21 particles with the Riesz repulsion 1/r⁹ in a periodic 3D cell

21 identical classical particles lie in a periodic cell of volume 21, which is the primitive cell of an fcc lattice. They and their images interact by v(r) = 1/r⁹. Enclose e₀, the least value of the energy per particle e.

Bounds are rounded outwards (lower ones down, upper ones up). Gaps come from the printed bounds.

The edges are 3.097, 3.097, 3.097, and the wave exp(2πik·x) with indices (n₁ n₂ n₃) has k² = q/19.18, where q = 3n₁² + 3n₂² + 3n₃² − 2n₁n₂ − 2n₁n₃ − 2n₂n₃. Take Ewald's split v = s + w with s = ∫ exp(−τr²) τ^(7/2) dτ/Γ(9/2) over τ > π, and let a hat denote the Fourier transform. Then e = b + ½ Σ s(r) + ½ Σ m ŵ(k). The first sum is over a particle's partners and images, averaged over particles, and the second over k ≠ 0, with m = |Σ exp(2πik·x)|²/441. The constant is b = [ŵ(0) − w(0)]/2 = 0.825. Both sums are nonnegative, so e₀ ≥ 0.82.

A Bravais lattice fits if its reciprocal basis has integer indices with determinant ±21. The best found are:
basis | q | first three r (partners) | ½ Σ s | ½ Σ m ŵ | e, at most
(2 −1 0) (1 3 0) (1 0 3) | 19, 24, 24 | 1.032 (2), 1.084 (2), 1.094 (4) | 1.41 | 0.25 | 2.49
(3 2 2) (1 0 3) (2 −1 −1) | 19, 24, 24 | 1.032 (4), 1.17 (6), 1.234 (2) | 1.42 | 0.25 | 2.50
(1 −1 −2) (2 −1 1) (3 3 3) | 20, 20, 27 | 0.956 (2), 1.17 (10), 1.511 (4) | 1.73 | 0.26 | 2.82
(1 1 3) (1 −2 0) (3 1 0) | 19, 19, 24 | 0.989 (2), 1.032 (2), 1.094 (2) | 1.76 | 0.28 | 2.87
The best of 304 numerical descents is lower by 0.17. A particle's nearest partners average 6 at 1.08 and 6 at 1.17, and its verified energy gives e₀ ≤ 2.32.

Following Delsarte and Yudin, move a function g(x) = Σ g_k cos(2πk·x)/21 from the first sum to the second. Both stay nonnegative if g lies below s summed over images and g_k ≥ −ŵ(k), and the bound rises by [g₀ − g(0)]/2. Linear programs find g, and Taylor bounds on boxes prove the inequality. Gaps are relative to the 1.50 between b and the upper bound. Unused waves have g_k = 0, so their ½ Σ m ŵ is dropped, which is listed for the best trial on the same scale. The relaxed (dual) optimum can give an unused wave an impossible m ≤ −0.002, and the first with k² < 5.5 is named.
q up to | waves | lower bound | gap | dropped | violated | seconds
4 | 14 | 1.10 | 81% | 16% | m(2 1 1) = −0.24 | 0.1
12 | 58 | 1.76 | 37% | 16% | m(2 2 0) = −0.48 | 0.2
20 | 112 | 1.86 | 31% | 10% | m(4 3 2) = −0.033 | 0.5
44 | 330 | 2.11 | 14% | under 0.1% | m(4 4 4) = −0.27 | 0.98
68 | 608 | 2.16 | 11% | under 0.1% | m(6 4 2) = −0.011 | 6.6
91 | 940 | 2.16 | 11% | under 0.1% | m(5 5 0) = −0.11 | 14
So 2.16 ≤ e₀ ≤ 2.32.

Some waves of the best certificate, with m averaged over those related by symmetry (uncertified; 0 means zero within the solvers' tolerance):
indices | number | q | k | ŵ | ŵ + g_k | m, relaxed | m, trial
(1 1 1) | 8 | 3 | 0.395 | 2.48 | 6.36 | 0 | 5×10⁻¹⁰
(1 1 0) | 6 | 4 | 0.457 | 2.00 | 5.13 | 0 | 0
(2 1 1) | 12 | 8 | 0.646 | 0.864 | 2.08 | 0 | 0
(2 2 1) | 24 | 11 | 0.757 | 0.472 | 0.934 | 0 | 0
(2 2 2) | 8 | 12 | 0.791 | 0.387 | 0.663 | 0 | 2×10⁻⁹
(2 2 0) | 6 | 16 | 0.913 | 0.177 | 0.10 | 0 | 0
(3 2 2) | 24 | 19 | 0.995 | 0.0999 | 0 | 0.015 | 0.050
(3 2 1) | 24 | 20 | 1.021 | 0.0826 | 0 | 0.033 | 0.022
(3 3 2) | 24 | 24 | 1.119 | 0.0389 | 0 | 0.22 | 0.18
(3 3 1) | 24 | 27 | 1.186 | 0.0223 | 0 | 0.18 | 0.18
(3 3 3) | 8 | 27 | 1.186 | 0.0223 | 0 | 0.23 | 0.25
(4 2 2) | 12 | 32 | 1.292 | 0.00887 | 0 | 0.12 | 0
(4 3 1) | 24 | 40 | 1.444 | 0.00207 | 0.030 | 0 | 0.051
Over all waves, and from unrounded values, the trial's ½ Σ (ŵ + g_k) m is 18% of the gap, with 12% from (4 3 1), and its pairs' s − g is the rest.

The infinite fcc crystal has e = 2.21. That lies within the enclosure, so no frustration is proved.